Second-order bounds on the C1–S6 π bond order in cyclopentadienethione

Cyclopentadienethione, C₅H₄S, is the planar ring C(S)–CH–CH–CH–CH, numbered 1 to 5 in that order, with S6 on C1. The ring atoms lie on a circle in the yz plane, with z pointing from its centre to C1 and numbers increasing from +z towards +y, and outside bonds are radial. Its bonds, and their symmetric copies, are C1–C2 = 1.48, C2–C3 = 1.36, C3–C4 = 1.48, C1–S6 = 1.63 and C–H = 1.09 Å. Ĥ is the Coulomb Hamiltonian of 6 π electrons (44 more are frozen) in 6 orbitals: π₁² π₂² π₃² of Hartree–Fock (RHF) in cc-pVDZ, and the 3 virtual π combinations closest to the STO-3G space. Its rounded integrals define a finite-basis problem, not the continuum one. Energies are in Eh, with totals counted from E(RHF) = −589.152 Eh. The Fock levels are π₁ −0.519 (23% on C1), π₂ −0.373 (51% on S6), π₃ −0.331 (33% each on C2 and C5), π₄ 0.067 (33% on S6), π₅ 0.330 (35% on C1) and π₆ 0.341 (33% each on C3 and C4). Percentages are uncertified weights of orbitals on atoms and, below, of vectors in excitations i → a of the RHF determinant (only the largest are listed).

ψ is the lowest of 95 ¹A₁ states (in C₂v), and A is the C1–S6 π bond order, ½(u†v + v†u) summed over spin, for their atomic p_x orbitals u and v. Operators are projected on these states. Atomic orbitals are the valence STO-3G functions, projected on the active orbitals and Löwdin-orthogonalized. Enclose ⟨A⟩ in ψ with a width quadratic in the error of the trial states φ: configuration interaction truncated by excitation rank. A sharp floor under the second level may be used. Bounds are rounded outwards. Widths are taken from the printed bounds; other table entries, intermediate steps and diagnostics use unrounded values.

As exceptions, shares of the width and ratios quoted in the text come from the printed numbers. The bound s on the sine of φ's angle to ψ is rounded up.

The one-electron matrix of A has the rounded eigenvalues −0.5, 0 (×4), 0.5. Filling the unrounded ones from either end with 3 pairs gives A₋ = −1 ≤ A ≤ A₊ = 1. The second ¹A₁ level (26% π₁ → π₄), rounded down, is β = 0.208. A verified Cholesky factorization of Ĥ − β plus a rank-one term proves that only ψ lies below it (this step needs the whole matrix, and is not timed below). Let E and a be the means in φ, r = (Ĥ − E)φ, σ = ‖r‖ and f = (A − a)φ. By Temple and Eckart, the sine of φ's angle to ψ is at most s = σ/√(σ² + (β − E)²).

For x ⊥ φ, subtracting [Ĥ, |x⟩⟨φ| − |φ⟩⟨x|] from A leaves ⟨A⟩ unchanged since ψ is an eigenstate (the hypervirial theorem). In φ, the mean becomes a′ = a − 2⟨r, x⟩ and the spread ρ = ‖f − Kx‖, where K is Ĥ − E projected off φ. Splitting ψ along and across φ then puts ⟨A⟩ between a′ ∓ 2sρ + s²(A∓ − a′ ∓ 2σ‖x‖), and solving Kx ≈ f removes the term linear in s.

CISDTQ has E = −0.0765 and σ = 0.01350, so s = 0.01350/√(0.01350² + 0.2845²) < 0.0475. It has a = 0.82083, ‖f‖ = 0.4297 and ⟨r, f⟩ = −3.50×10⁻⁶. On f, K has mean 0.62502 and root mean square 0.65854, so the best multiple is x = (0.62502/0.65854²) f = 1.44 f, with ρ = 0.4297×√(1 − (0.62502/0.65854)²) ≈ 0.135. With x minimizing ρ among m vectors f, Kf, …:
m | ms | ρ | ‖x‖ | a′ | 2sρ | lower | upper
0 | – | 0.430 | 0 | 0.82083 | 0.0407 | 0.775 | 0.862
1 | 0.7 | 0.135 | 0.619 | 0.82084 | 0.0128 | 0.803 | 0.835
2 | 2 | 0.0720 | 0.736 | 0.82009 | 0.00683 | 0.809 | 0.828
4 | 3 | 0.0204 | 0.823 | 0.82062 | 0.00193 | 0.8145 | 0.8231
8 | 5 | 0.00120 | 0.839 | 0.82056 | 0.000114 | 0.8163 | 0.8212
16 | 8 | 3.51×10⁻⁶ | 0.839 | 0.82056 | 3.33×10⁻⁷ | 0.8164 | 0.8211

At m = 8 the bounds are 0.82056 − 0.000114 − 0.00225×(1.821 + 0.023) and 0.82056 + 0.000114 + 0.00225×(0.179 + 0.023). The two terms in ρ are then 4.7% of the width, against 94% at m = 0. The last x is 41% π₂² → π₄², 18% π₂ → π₅ and 15% π₁ → π₄, and its largest contribution to a′ − a is −0.00021 (π₁² π₂² π₃² → π₄² π₅² π₆²).

Diagonalization gives 0.8205, from which these errors are counted. Each row uses the first m within 15% of its best width (before clipping to A's range), and the last column divides its width by 0.0652, the distance from RHF's 0.8857 to the uncertified true 0.8205 (A₋ or A₊ marks a bound no better than that):
φ | dimension | σ | s | error of a | of the last a′ | width at m = 0 | m used | lower | upper | relative width
RHF | 1 | 0.229 | 0.741 | 0.065 | 0.084 | 1.6 | 1 | −0.5 | A₊ | 23
CISD | 31 | 0.0797 | 0.275 | 0.012 | 0.0052 | 0.53 | 8 | 0.67 | 0.85 | 2.8
CISDT | 64 | 0.0774 | 0.267 | 0.011 | 0.0042 | 0.52 | 8 | 0.68 | 0.85 | 2.6
CISDTQ | 89 | 0.0135 | 0.0475 | 0.00035 | 8.0×10⁻⁵ | 0.087 | 8 | 0.8163 | 0.8212 | 0.075
CISDTQ5 | 94 | 0.0121 | 0.0425 | 0.00028 | 5.1×10⁻⁵ | 0.077 | 8 | 0.8171 | 0.8210 | 0.060

From CISD to CISDTQ5, s falls 6.5-fold, the plain width 6.9-fold and the corrected one 46-fold. The RHF value, 0.88573, is first excluded by CISD, and CISDTQ5 proves that correlation in this space lowers ⟨A⟩ by 0.0647 to 0.0687. Of the uncertified shift, −0.0652, changes of occupation (chiefly π₂ −0.098, π₃ −0.088, π₄ +0.127, π₅ +0.053 and π₆ +0.057) supply −0.0813. The other 0.0161 is off-diagonal, A_pq times the density matrix, with its largest terms from π₂–π₅ (2×0.154×0.0314 ≈ 0.0097), π₄–π₅ (2×0.235×0.0110 ≈ 0.0052) and π₂–π₄ (2×0.0583×0.0250 ≈ 0.0029).